The Neumann gap of a polyomino of 13 squares

· · · A · · ·
· · · B C · ·
· D E F · · ·
G H · I J K L
· · · · M · ·

With ∂ψ/∂n = 0 on the boundary of these 13 unit squares, the continuum −∇² has λ₁ = 0. Bound λ₂. How good are the upper bounds from its area and moments?

Bounds are rounded outwards (lower ones down, upper ones up). Widths and ratios come from the printed bounds.

Let m be the mean of ψ on a square. Over adjacent pairs, Σ(m − m′)² ≤ ∫|∇ψ|², and the variance within the squares is at most ∫|∇ψ|²/π². Adding the variances between and within them gives 1/λ₂ ≤ 1/a + 1/π², where a is the gap of the squares' graph Laplacian.

The graph is a tree. Join every pair of squares by its path. By Cauchy–Schwarz, 13/a is at most the largest total length of the paths through one link.

link | smaller side | sizes | each side's summed distances to it | total length
FI | IJKLM | 5, 8 | 8, 15 | 5×8 + 8×8 + 5×15 = 179
IJ | JKLM | 4, 9 | 4, 23 | 4×9 + 9×4 + 4×23 = 164
EF | DEGH | 4, 9 | 6, 18 | 4×9 + 9×6 + 4×18 = 162
DE | DGH | 3, 10 | 3, 27 | 3×10 + 10×3 + 3×27 = 141
BF | ABC | 3, 10 | 2, 23 | 3×10 + 10×2 + 3×23 = 119
DH | GH | 2, 11 | 1, 37 | 2×11 + 11×1 + 2×37 = 107
JK | KL | 2, 11 | 1, 33 | 2×11 + 11×1 + 2×33 = 99
GH | G | 1, 12 | 0, 48 | 12 + 48 = 60
KL | L | 1, 12 | 0, 44 | 12 + 44 = 56
JM | M | 1, 12 | 0, 35 | 12 + 35 = 47
AB | A | 1, 12 | 0, 34 | 12 + 34 = 46
BC | C | 1, 12 | 0, 34 | 12 + 34 = 46

So a ≥ 13/179 and λ₂ ≥ 0.0720. The Laplacian has the diagonal (1, 3, 1, 2, 2, 3, 1, 2, 2, 3, 2, 1, 1). With 0.109 taken off it, the pivots are 0.891, 1.77, 0.326, 1.89, 1.36, 0.610, 0.891, −0.213, 2.16, 2.43, 1.48, 0.215, 0.0033. Only H's is negative, so a > 0.109 and λ₂ ≥ 0.107. From above, try a bilinear ψ with these corner values:

  ·   ·   ·  −5  −5   ·   ·   ·
  ·   ·   ·  −5  −5  −4   ·   ·
  · −14 −10  −4  −3  −5   ·   ·
−18 −16 −12  −1   5  15  20  22
−18 −17 −16   5  10  14  20  22
  ·   ·   ·   ·  14  13   ·   ·

Summed from A to M, ∫|∇ψ|² = (0 + 16 + 12 + 120 + 460 + 280 + 16 + 84 + 364 + 354 + 184 + 24 + 52)/6 = 983/3, ∫ψ² = (900 + 658 + 654 + 6144 + 1864 + 154 + 10720 + 8412 + 994 + 4524 + 10804 + 15888 + 5872)/36 = 16897/9 and ∫ψ = 1/4. Without its mean, ψ gives λ₂ ≤ 0.175. On triangles of diameter h, Crouzeix–Raviart elements with Liu's correction, and conforming linear ones, give these lower and upper bounds:

h | edges | lower | upper | width/upper | time
1 | 92 | 0.128 | 0.178 | 28% | 7 ms
1/2 | 340 | 0.140 | 0.161 | 13% | 10 ms
1/4 | 1304 | 0.1458 | 0.1538 | 5.2% | 20 ms
1/8 | 5104 | 0.1481 | 0.1513 | 2.1% | 0.2 s (also bounding λ₃ to λ₆)

From the picture's lower left corner, the centroid is (7/2, 57/26), the variances of x and y are 421/156 and 2473/2028, and their covariance is −2/13. So x, less its mean, gives λ₂ ≤ 0.371, which is 2.5 times the table's 0.1513. The disc of equal area (Szegő–Weinberger) gives 1.8412²π/13 ≤ 0.820, or 5.4 times.